Two-sided bounds on the π ionization energies of 2H-isoindole

2H-Isoindole, C₈H₇N, has the SMILES c1ccc2c[nH]cc2c1, whose order numbers its heavy atoms. It is held planar, with these (y, z) in Å and their images under y → −y: C1 (−0.72, −2.09), C3 (1.43, −0.92), C4 (0.73, 0.32), C5 (1.14, 1.65), N6 (0, 2.42). Hydrogens lie on the outer bisectors, with C–H = 1.09 Å and N–H = 1.01 Å. Ĥ is the Coulomb Hamiltonian of 8 of its 10 valence π electrons (54 electrons in all are frozen) in 8 orbitals: π₂² π₃² π₄² π₅² of Hartree–Fock (RHF) in 6-31G, and the 4 virtual π combinations closest to the STO-3G space. Its rounded integrals define a finite-basis problem, not the continuum one. Energies are in eV, with totals counted from E(RHF) = −361.310 Eh. The Fock levels are π₂ −12.64 (19% each on C1 and C2), π₃ −9.98 (20% each on C3 and C9), π₄ −8.64 (22% each on C4 and C8), π₅ −6.73 (26% each on C5 and C7), π₆ 5.09 (19% each on C3 and C9), π₇ 7.79 (23% each on C1 and C2), π₈ 8.93 (17% each on C5 and C7) and π₉ 13.18 (19% each on C4 and C8). Percentages are uncertified weights of orbitals on atoms and, below, of vectors in excitations i → a of the RHF determinant (only the largest are listed).

ψ is the lowest of 900 ¹A₁ states (in C₂v). Bound the vertical ionization energies I₁ ≤ I₂ ≤ …, counted within each symmetry, to ²A₂ and ²B₁ states of C₈H₇N⁺ in the same orbitals, with trial spaces of up to n + 1 holes and n particles (1h, 2h1p, …) and sharp floors under higher levels. Bounds are rounded outwards. Widths are taken from the printed bounds; other table entries, intermediate steps and diagnostics use unrounded values.

As exceptions, the intervals for I + ε and comparisons between bounds come from the printed numbers. In the tables, the Ritz value θ₁ is an upper bound, and so is rounded up.

A converged Temple bound fixes ψ's energy at −2.3295. Counted from there, Ritz values θ_j are upper bounds on I_j. Let W be the Gram matrix of their residuals, with W₁₁ = σ₁². Let β_m be level m + 1, rounded down after an untimed diagonalization and proved by a Cholesky factorization, so that I_(m+1) ≥ β_m. If θ_m < β_m, the eigenvalues of the m×m matrix θ_j δ_jk − W_jk/√((β_m − θ_j)(β_m − θ_k)) are lower bounds on I₁ to I_m (Lehmann; Temple for m = 1).

²A₂ has 1176 states, beginning with 89% π₅ hole, 83% π₃ hole, 41% π₄ π₅ → π₆ and 50% π₄ π₅ → π₆, and β₁ = 9.68, β₂ = 13.38 and β₃ = 13.77. The bare π₅ hole has θ = 6.735 + 2.329, and 19% of its variance is from 2h1p terms; its largest part is 6.7% π₃ π₄ π₅ → π₇ π₈. At 3h2p, θ₁ = 7.135, θ₂ = 9.877, W₁₁ = 4.436, W₂₂ = 6.124 and |W₁₂| = 0.1551. Temple gives I₁ ≥ 7.135 − 4.436/(9.68 − 7.135) ≈ 5.39. For m = 2 the diagonal is 7.135 − 4.436/6.245 = 6.42 and 9.877 − 6.124/3.503 = 8.13, and the coupling 0.1551/√(6.245×3.503) = 0.0332, so I₁ ≥ 6.42 and I₂ ≥ 8.12.
space | size | ms | θ₁ | σ₁ | I₁ ≥ (m = 1) | I₁ ≥ (m = 2) | I₁ ≥ (m = 3) | I₂ without β₁
1h | 2 | 2 | 9.07 | 6.52 | −60.08 | −31.73 | – | [−0.80, 12.32]
2h1p | 34 | 2 | 8.46 | 5.71 | −18.25 | −5.29 | – | [1.87, 11.32]
3h2p | 206 | 4 | 7.14 | 2.11 | 5.39 | 6.42 | – | [8.12, 9.88]
4h3p | 588 | 23 | 7.07 | 1.47 | 6.23 | 6.71 | 1.46 | [9.03, 9.76]
5h4p | 970 | 90 | 7.018 | 0.299 | 6.983 | 7.003 | 7.003 | [9.656, 9.692]
6h5p | 1142 | 140 | 7.0164 | 0.165 | 7.0060 | 7.0120 | 7.0122 | [9.6808, 9.6901]
At 6h5p, m = 3 is 2.5 times as tight as Temple. At 4h3p, m = 3 is 6.7 times looser than Temple.

²B₁ has 1176 states, beginning with 86% π₄ hole, 39% π₅² → π₆, 36% π₂ hole and 49% π₅² → π₈, and β₁ = 11.35, β₂ = 12.09 and β₃ = 13.81. The bare π₄ hole has θ = 8.637 + 2.329, and 21% of its variance is from 2h1p terms; its largest part is 10% π₃ π₄ π₅ → π₆ π₈. At 3h2p, Temple gives I₁ ≥ 8.688 − 2.427²/(11.35 − 8.688) ≈ 6.47.
space | size | ms | θ₁ | σ₁ | I₁ ≥ (m = 1) | I₁ ≥ (m = 2) | I₁ ≥ (m = 3) | I₃ without β₂
1h | 2 | 2 | 10.97 | 6.82 | −111 | – | – | –
2h1p | 34 | 2 | 10.19 | 5.94 | −20.13 | – | −1482 | [0.55, 13.79]
3h2p | 206 | 4 | 8.69 | 2.43 | 6.47 | −21.51 | −6.42 | [7.59, 12.81]
4h3p | 588 | 22 | 8.60 | 1.70 | 7.54 | 7.25 | 8.01 | [10.86, 12.16]
5h4p | 970 | 87 | 8.524 | 0.396 | 8.467 | 8.478 | 8.493 | [11.81, 12.11]
6h5p | 1142 | 130 | 8.5215 | 0.212 | 8.5055 | 8.5088 | 8.5129 | [12.083, 12.100]
At 6h5p, m = 3 is 1.9 times as tight as Temple. At 3h2p, m = 2 is 14 times looser than Temple.

The best bounds, including those from β, compare with Koopmans' theorem (ε is the Fock level, as rounded) as follows, for the distinct tabulated levels enclosed to within 2 eV:
state | largest part | I | width/I | Koopmans' −ε | I + ε
1 ²A₂ | 89% π₅ hole | [7.0122, 7.0164] | 0.060% | 6.73 | [0.2822, 0.2864]
1 ²B₁ | 86% π₄ hole | [8.5129, 8.5215] | 0.10% | 8.64 | [−0.1271, −0.1185]
2 ²A₂ | 83% π₃ hole | [9.6808, 9.6901] | 0.096% | 9.98 | [−0.2992, −0.2899]
3 ²B₁ | 36% π₂ hole | [12.09, 12.100] | 0.083% | – | –